Lower bounds from spin-reflection positivity for a complete bipartite graph of 2 and 5 sites in the attractive Hubbard model

The seven sites have one orbital each, and the 10 bonds are 2–3, 1–3, 1–4, 1–5, 1–6, 1–7, 2–4, 2–5, 2–6 and 2–7. The Hamiltonian is H = −t Σ hᵢⱼ + U Σ nᵢ↑nᵢ↓, where hᵢⱼ = Σσ (c†ᵢσ cⱼσ + h.c.) hops along a bond. Here t = 1 and U = −2, so energies are in units of t.

E(N) is the lowest energy of this finite lattice model with N electrons. We certify E(6) and its even neighbours.

Bounds are rounded outwards (lower ones down, upper ones up), unless marked ≈. Differences and percentages come from the printed numbers.

Every multiplet of 6 electrons has a state with three of each spin. Its amplitudes form a 35×35 matrix W, indexed by the up and down occupations a and b. H acts as L(W) = TW + WT + D∘W, where T is the one-body operator for three spinless fermions, ∘ multiplies entries and D(a, b) = −2a·b. So D is minus a Gram matrix.

Replacing a Hermitian W by |W| can't raise that term and changes no other, so some lowest state has W₀ ⪰ 0 (Lieb). If W ≻ 0 and L(W) ⪰ eW, then E(6) tr(W₀W) = tr(W₀L(W)) ≥ e tr(W₀W). This matrix form of Barta's bound needs only 35×35 factorizations for 1,225 amplitudes. The one-electron levels are ±3.162 and 0 (five times). W = 1 has L(W) = 2T − 6, so the lowest three give e ≈ 2×(−3.162) − 6 = −12.324. The best determinant found gives −10.57310 and a converged Lanczos vector −10.89605. Errors below are measured from the latter, as shares of the correlation energy between the two, 0.32295.

The matrix exp(−βT) is a number-projected BCS state, and multiplying its entries by exp(−gD), a Gutzwiller factor, keeps it positive. With tr W² = 1 and δ = 10⁻⁷ added to the diagonal, the largest e and the Rayleigh quotient bracket E(6) (a dash is below −100):

β | g = 0 | g = 0.05 | g = 0.1 | g = 0.2 | g = 0.3
0.3 | [−11.26, −10.30] | [−11.31, −10.11] | [−11.37, −9.90] | [−11.50, −9.4] | [−11.62, −8.9]
0.5 | [−13.4, −10.822] | [−11.14, −10.76] | [−11.13, −10.65] | [−11.28, −10.32] | [−11.43, −9.8]
0.7 | [−40, −10.850] | [−13.3, −10.876] | [−11.03, −10.849] | [−11.17, −10.64] | [−11.35, −10.29]
1.5 | [–, −10.69] | [−22, −10.814] | [−14.1, −10.876] | [−11.07, −10.835] | [−11.31, −10.59]
3 | [–, −10.67] | [−25, −10.800] | [−15.1, −10.869] | [−11.07, −10.842] | [−11.31, −10.61]
10 | [–, −10.67] | [−26, −10.800] | [−15.1, −10.869] | [−11.07, −10.842] | [−11.31, −10.61]

The best lower bound here, at β = 0.7 and g = 0.1, errs by 41%, and the best upper bound, at β = 0.7 and g = 0.05, by 6.2%. The latter state's own lower bound is worse than that of W = 1. Lanczos vectors grown from W = 1 needn't be positive, so δ is tuned for their lower bounds.

steps | least eigenvalue of W | δ | E(6) ≥ | error | E(6) ≤ | error
4 | 0.01 | 0.01 | −10.963 | 21% | −10.8904 | 1.7%

After 8 Lanczos steps, W's eigenvalues begin 0.383, 0.383, 0.383, 0.383 and 0.254. With δ = 10⁻⁷ it proves −10.89606 ≤ E(6) ≤ −10.89605, in <0.01 s. Other sectors go the same way.

N | size of W | free electrons | E(N) ≥ | E(N) ≤ | E(N) − E(N − 2)
2 | 7 | −6.324 | −6.7726 | −6.7725 | –
4 | 21 | −6.324 | −8.8961 | −8.8960 | [−2.1236, −2.1234]
6 | 35 | −6.324 | −10.8961 | −10.8960 | [−2.0001, −1.9999]
8 | 35 | −6.324 | −12.8961 | −12.8960 | [−2.0001, −1.9999]
10 | 21 | −6.324 | −14.8961 | −14.8960 | [−2.0001, −1.9999]

So at N = 6 the next pair costs −0.0002 to 0.0002 more than the last, against 0.000 for free electrons.